Ground state of 11 particles with the Coulomb repulsion 1/r on a sphere under gravity

11 identical classical particles lie on the sphere ρ² + z² = 1, each with the energy U = 2(1 + z) (ρ is the distance from the z axis). Each of the 55 pairs adds v = 1/r, with r the straight-line distance. Enclose the lowest energy E₀ over all configurations.

Bounds, including the cost of any other n, are rounded outwards (lower ones down, upper ones up). Gaps come from the printed bounds.

The tangent in r² at r = 1.48 gives v ≥ 1.0135 − 0.15424r² (rounded outwards). All points lie in a ball of squared radius 1, so Σ_pairs r² ≤ 121, while U ≥ 0, and E₀ ≥ 37.0.

The best of 600 numerical descents (point group C5v), with its particles grouped by place on the meridian, and with distances and energies from the unrounded positions:
particles | ρ | z | azimuths φ (°) | nearest r | ΣU | Σv within
5 | 0.989 | 0.145 | 0 72 144 216 288 | 0.978 | 11.45152 | 6.95557
5 | 0.768 | −0.641 | 36 108 180 252 324 | 0.848 | 3.59227 | 8.96397
1 | 0 | −1 | – | 0.848 | 0 | 0
Pairs between rows add 18.95656 (1 with 2), 3.30387 (1 with 3), 5.89889 (2 with 3). The total, verified and rounded up, gives E₀ ≤ 59.1227.

Let K(x, x′) = Σ_m K_m(s, s′) cos m(φ − φ′), s being the place on the meridian. If each K_m is a positive semidefinite form in a few functions of s, then Σ_ij K, with i = j included, is a sum of squares. Subtracting it and sharing the one-body terms among the pairs gives E₀ ≥ 55 min [v − 2K(x, x′) + W(x) + W(x′)] with W = [U − K(x, x)]/10. With functions adapted to the trial configuration above, a semidefinite program picks K at sampled positions, and the minimum is then bounded rigorously on small cells that cover all positions. Its dual, the relaxed optimum, is a pair distribution that no configuration need have. The table gives its (uncertified) particle count and mean z in zones cut midway between the rows above. Gaps are relative to 11a|v′(a)| = 13.0, with a = 0.848 the median nearest distance.
functions for m = 0, 1, … | relaxed optimum | lower bound | gap | seconds
3 1 1 | 3.99 at 0.14, 6.99 at −0.75, 0.02 at −0.99 | 54.07 | 39% | 6.4
5 2 2 1 | 5.92 at 0.02, 4.45 at −0.79, 0.63 at −0.94 | 57.48 | 13% | 6.3
7 4 3 2 1 1 | 3.8 at 0.21, 6.24 at −0.55, 0.96 at −0.98 | 58.930 | 1.5% | 6.3
9 6 5 4 3 3 2 1 | 5 at 0.15, 5 at −0.64, 1 at −1 | 59.1167 | 0.046% | 7.4

A harmonic costs nothing on a thin ring where its own sum vanishes. On the trial's first row of 5, the unrounded angles give Σ_ij cos m(φ − φ′) = 0, 0, 0, 0, 25, 0, 0 for m = 1 to 7. Most of the best kernel's gap of 0.0060 is lost in passing from sampled positions to whole cells.

The number n of particles with z > cos(7π/8) ≈ −0.924 is 10 in the trial and 10 in the best kernel's relaxed optimum. Once n is fixed, pairs with two, one or no particles there can have separate minima. For n = 10 a new kernel gives 45 × 1.0748843 + 10 × 1.0749307 ≥ 59.1191. One more kernel is made for n = 0 to 9 together and one for n = 11 (20 s in all), and each n takes the best bound from any kernel, the earlier ones included:
n | E, at least
0 to 7 | 59.2907
8 | 59.2298
9 | 59.1669
10 | 59.1191
11 | 59.1266
Every ground state thus has n = 10, and any other n costs at least 0.0039 more. In all, 59.1191 ≤ E₀ ≤ 59.1227, a gap of 0.028% against the tangent's 170%.